Kambe's coupling scheme for a Heisenberg magnet on a graph of six sites and 13 bonds

Site i has spin sᵢ and spin vector Sᵢ (ħ = 1). Find the lowest eigenvalue E₀, and the fields h at which the magnetization jumps when −hΣᵢ Sᵢᶻ is added, for
  (a) H = 5S₁·S₃ + 5S₁·S₄ + 3S₁·S₅ + 3S₁·S₆ + 5S₂·S₃ + 5S₂·S₄ + 3S₂·S₅ + 3S₂·S₆ + 4S₃·S₄ + 3S₃·S₅ + 3S₃·S₆ + 3S₄·S₅ + 3S₄·S₆, with spin 1 on sites 1, 2, 5 and 6; 1/2 on sites 3 and 4
  (b) H = 2S₁·S₃ + 2S₁·S₄ + S₁·S₅ + S₁·S₆ + 2S₂·S₃ + 2S₂·S₄ + S₂·S₅ + S₂·S₆ + 4S₃·S₄ + S₃·S₅ + S₃·S₆ + S₄·S₅ + S₄·S₆, with spin 1 on sites 1, 2, 5 and 6; 1/2 on sites 3 and 4
  (c) H = −2S₁·S₃ − 2S₁·S₄ + 2S₁·S₅ + 2S₁·S₆ − 2S₂·S₃ − 2S₂·S₄ + 2S₂·S₅ + 2S₂·S₆ + S₃·S₄ + 2S₃·S₅ + 2S₃·S₆ + 2S₄·S₅ + 2S₄·S₆, with all spins 1
  (d) H = 3S₁·S₃ + 3S₁·S₄ + 3S₁·S₅ + 3S₁·S₆ + 3S₂·S₃ + 3S₂·S₄ + 3S₂·S₅ + 3S₂·S₆ + 5S₃·S₄ + 3S₃·S₅ + 3S₃·S₆ + 3S₄·S₅ + 3S₄·S₆, with all spins 1/2

(a) Let A = S₁ + S₂, B = S₃ + S₄, C = A + B, D = S₅ + S₆, S = C + D. Then
  H = 4S₃·S₄ + 5A·B + 3C·D = −(5/2)A² − (1/2)B² + C² − (3/2)D² + (3/2)S² − 3.
These squares commute, a group of spin p has the square p(p + 1), and only the triangle rule ties their spins. For each spin of each group, keep the least sum of the terms within it, with the spins of its two parts that reach it:
  For A, spin 0 gives 0; 1 gives −5; 2 gives −15
  For B, spin 0 gives 0; 1 gives −1
  For C, spin 0 from (1, 1) gives −5 − 1 = −6; 1 from (2, 1) gives −15 − 1 + 2 = −14; 2 from (2, 1) gives −15 − 1 + 6 = −10; 3 from (2, 1) gives −15 − 1 + 12 = −4
  For D, spin 0 gives 0; 1 gives −3; 2 gives −9
  For S, spin 0 from (2, 2) gives −10 − 9 = −19; 1 from (1, 2) gives −14 − 9 + 3 = −20; 2 from (1, 2) gives −14 − 9 + 9 = −14; 3 from (1, 2) gives −14 − 9 + 18 = −5; 4 from (2, 2) gives −10 − 9 + 30 = 11; 5 from (3, 2) gives −4 − 9 + 45 = 32

So E₀ = −20 − 3 = −23, at total spin 1. Minimizing each square separately would give −28, 22% too low. The slopes of the lower convex hull of the last line are the fields: the magnetization jumps to 2 at h = 6, to 3 at h = 9, to 4 at h = 16 and to 5 at h = 21.

(b) With the same groups,
  H = 4S₃·S₄ + 2A·B + C·D = −A² + B² + (1/2)C² − (1/2)D² + (1/2)S² − 3.
The least partial sums are
  For A, spin 0 gives 0; 1 gives −2; 2 gives −6
  For B, spin 0 gives 0; 1 gives 2
  For C, spin 0 from (0, 0) gives 0; 1 from (2, 1) gives −6 + 2 + 1 = −3; 2 from (2, 0) gives −6 + 3 = −3; 3 from (2, 1) gives −6 + 2 + 6 = 2
  For D, spin 0 gives 0; 1 gives −1; 2 gives −3
  For S, spin 0 from (2, 2) gives −3 − 3 = −6; 1 from (1, 2) gives −3 − 3 + 1 = −5; 2 from (1, 2) gives −3 − 3 + 3 = −3; 3 from (1, 2) gives −3 − 3 + 6 = 0; 4 from (2, 2) gives −3 − 3 + 10 = 4; 5 from (3, 2) gives 2 − 3 + 15 = 14

So E₀ = −6 − 3 = −9, at total spin 0. Minimizing each square separately would give −12, 33% too low. The magnetization jumps to 1 at h = 1, to 2 at h = 2, to 3 at h = 3, to 4 at h = 4 and to 5 at h = 10.

(c) With the same groups,
  H = S₃·S₄ − 2A·B + 2C·D = A² + (3/2)B² − 2C² − D² + S² − 2.
The least partial sums are
  For A, spin 0 gives 0; 1 gives 2; 2 gives 6
  For B, spin 0 gives 0; 1 gives 3; 2 gives 9
  For C, spin 0 from (0, 0) gives 0; 1 from (1, 0) gives 2 − 4 = −2; 2 from (1, 1) gives 2 + 3 − 12 = −7; 3 from (2, 1) gives 6 + 3 − 24 = −15; 4 from (2, 2) gives 6 + 9 − 40 = −25
  For D, spin 0 gives 0; 1 gives −2; 2 gives −6
  For S, spin 0 from (2, 2) gives −7 − 6 = −13; 1 from (3, 2) gives −15 − 6 + 2 = −19; 2 from (4, 2) gives −25 − 6 + 6 = −25; 3 from (4, 2) gives −25 − 6 + 12 = −19; 4 from (4, 2) gives −25 − 6 + 20 = −11; 5 from (4, 2) gives −25 − 6 + 30 = −1; 6 from (4, 2) gives −25 − 6 + 42 = 11

So E₀ = −25 − 2 = −27, at total spin 2. Minimizing each square separately would give −48, 78% too low. The magnetization jumps to 3 at h = 6, to 4 at h = 8, to 5 at h = 10 and to 6 at h = 12.

(d) With the same groups,
  H = 5S₃·S₄ + 3A·B + 3C·D = −(3/2)A² + B² − (3/2)D² + (3/2)S² − 15/4.
The least partial sums are
  For A, spin 0 gives 0; 1 gives −3
  For B, spin 0 gives 0; 1 gives 2
  For C, spin 0 from (1, 1) gives −3 + 2 = −1; 1 from (1, 0) gives −3; 2 from (1, 1) gives −3 + 2 = −1
  For D, spin 0 gives 0; 1 gives −3
  For S, spin 0 from (1, 1) gives −3 − 3 = −6; 1 from (1, 1) gives −3 − 3 + 3 = −3; 2 from (1, 1) gives −3 − 3 + 9 = 3; 3 from (2, 1) gives −1 − 3 + 18 = 14

So E₀ = −6 − 15/4 = −39/4, at total spin 0. Every square is at its own optimum. The magnetization jumps to 1 at h = 3, to 2 at h = 6 and to 3 at h = 11.